Four-photon Rabi model with a Kerr term: can a converged truncation be trusted?

A doublet (σz = ±1, σ₊ = σ₋† = |↑⟩⟨↓|) couples to an untruncated oscillator a. In units of a's quantum,
H = a†a + 1.5σz + 0.003a†²a² + 0.002(a⁴ + a†⁴)(σ₊ + σ₋).
Among the states that H connects to |2,↓⟩ (two quanta), the lowest level seems to settle when a few are kept. Is that plateau the sector's ground energy?

Bounds are rounded outwards (lower ones down, upper ones up).

a⁴σ₊ annihilates |2,↓⟩, and a†⁴σ₊ and a†⁴σ₋ alternately generate |2,↓⟩, |6,↑⟩, |10,↓⟩, |14,↑⟩, |18,↓⟩, …. In this chain d(n) = ⟨n|H|n⟩ and β(n) = ⟨n−1|H|n⟩², counting sites from 0.
|8j+2,↓⟩: d(2j) = (8j+2) − 1.5 + 0.003(8j+2)(8j+1) = 0.192j² + 8.072j + 0.506, β(2j) = 0.000004(8j+2)(8j+1)(8j)(8j−1).
|8j+6,↑⟩: d(2j+1) = (8j+6) + 1.5 + 0.003(8j+6)(8j+5) = 0.192j² + 8.264j + 7.59, β(2j+1) = 0.000004(8j+6)(8j+5)(8j+4)(8j+3).
Thus d = 0.506, 7.59, 8.77, 16.046, 17.418, 24.886, 26.45, 34.11, … and β = 0, 0.00144, 0.02016, 0.096096, 0.29376, 0.70224, 1.4352, 2.63088, ….

Cut after sites 1, 2, 3, 4, 6 and 8, the chain gives the upper bounds 0.50579674, 0.50579667, 0.50579667, 0.50579667, 0.50579667 and 0.50579667.

Further along, a flat wave of alternating sign has about this energy:
n | (d(n) + d(n+1))/2 | β(n+1) | β(n+2) | mean d minus both √β
4 | 21.152 | 0.70224 | 1.4352 | 19.1
20 | 104.928 | 203.86128 | 245.29824 | 75.0
100 | 892.448 | 107084.70864 | 111383.72256 | 231
400 | 9317.648 | 26510532.75024 | 26775884.90976 | −1006
2000 | 200172.048 | 16420894474.94544 | 16453742413.26816 | −56244

Far out, d grows as 0.192j² and √β as 0.128j². Put the amplitudes 1, −1, … on the 6 sites from n = 2j, which have five links between them. The energy is (Σd − 2Σ√β)/6:
j | Σd | Σ√β ≥ | energy ≤
50 | 5520.816 | 1701.86 | 352.9
250 | 84903.216 | 40501.86 | 650.0
500 | 313731.216 | 161001.86 | −1378.7
1000 | 1203387.216 | 642001.86 | −13436.0
5000 | 29056635.216 | 16010001.86 | −493894.7
Its leading term is (0.192 − 10·0.128/6)j² ≈ −0.0213j², which tends to −∞. So H has no lower bound in this sector, and 0.50579667 is not a ground-state energy.

Longer cuts give 0.50579667 after site 180, −155.47 after site 300 and −3081 after site 600.